Quantum free energy of two oscillators with a biquadratic coupling at T = 1/3

With ħ and Boltzmann's constant 1, H = (p_x² + p_y²)/2 + V on the whole plane, and V = x² + (9/2)y² + x²y². Bound F = −T ln Z, where Z = tr e^(−H/T).

Bounds are rounded outwards (lower ones down, upper ones up), and the gaps between them come from the printed numbers.

Take a Gaussian state centred at 0 with covariances [1/3, 0; 0, 1/6] in position and [4/5, 0; 0, 3/2] in momentum. By Wick, ⟨x²y²⟩ = 1/18, ⟨x²⟩ = 1/3 and ⟨y²⟩ = 1/6, so ⟨H⟩ = 23/20 + 1/18 + 1/3 + 3/4 = 103/45. The covariances' product has eigenvalues (n + ½)² = 1/4, 4/15, and those Bose occupations give the entropy S = Σ[(n + 1)ln(n + 1) − n ln n] ≈ 0.0839. Any state has ⟨H⟩ − TS ≥ F (Gibbs–Bogoliubov), so F ≤ 2.2610.

Oscillator states |n,m⟩ of frequencies 3/2 and 3 have ⟨H⟩ = (2/9)nm + (55/36)n + (28/9)m + 163/72, whose lowest values are 2.264, 3.792, 5.319, 5.375, 6.847, 7.125. By Peierls's inequality their Boltzmann factors sum to at most Z, so all those with n, m ≤ 17 together give F ≤ 2.2605.

From below, V = x² + (9/2)y² + P with P = (xy)² ≥ 0. Dropping P lowers every level, and leaves a harmonic well with floor 0 and ω² = 2, 9. The floor plus Σ T ln(2 sinh(ω/2T)), about 0.70228 + 1.49996, gives F ≥ 2.2022.

Golden–Thompson, tr e^(A+B) ≤ tr e^A e^B, puts F above its classical value: Z ≤ (T/2π) ∫e^(−V/T). The first factor is 0.05305, and interval arithmetic puts the integral at most 0.4853, so F ≥ 1.2198.

Jensen's inequality for paths about their centroid (Feynman–Hibbs) smears V with variance 1/(12T) = 1/4 into x²y² + (5/4)x² + (19/4)y² + 23/16. The same formula then bounds Z from below, with an integral of at least 0.005682, so F ≤ 2.7024.

Now keep P, and let Π project on the harmonic well's states of few quanta. The levels of ΠHΠ bound F from above. Replacing P by the smaller PΠ(ΠPΠ)⁻¹ΠP (Bazley–Fox) bounds it from below, and changes only finitely many harmonic levels, so the rest sum exactly. Gaps are relative to the estimated mean energy above V's minimum, Δ ≈ 2.28.
quanta | states | F ≥ | F ≤ | gap/Δ | time
1 | 3 | 2.2576 | 2.2627 | 0.22% | <0.01 s
2 | 6 | 2.2580 | 2.2594 | 0.061% | <0.01 s
4 | 15 | 2.258128 | 2.258189 | 0.0027% | <0.01 s
6 | 28 | 2.2581327 | 2.2581357 | 0.00013% | <0.01 s
8 | 45 | 2.2581329 | 2.2581332 | 1.3×10⁻⁵% | 0.01 s
With 15 states the first levels lie in [2.2616, 2.2618], [3.780, 3.783], [5.289, 5.294], [5.361, 5.364], [6.78, 6.86], [7.071, 7.078].

These are the bounds on F over a range of temperatures, with each simple method's parameters chosen anew.
T | harmonic: F ≥ | classical: F ≥ | 45 states | Gaussian: F ≤ | Peierls: F ≤ | Hibbs: F ≤
2/3 | 2.114 | 1.525 | [2.183, 2.184] | 2.189 | 2.187 | 2.275
1/3 | 2.202 | 1.219 | [2.258, 2.259] | 2.261 | 2.261 | 2.703
1/6 | 2.207 | 0.839 | [2.261, 2.262] | 2.264 | 2.264 | 3.882
1/12 | 2.207 | 0.534 | [2.261, 2.262] | 2.264 | 2.264 | 7.072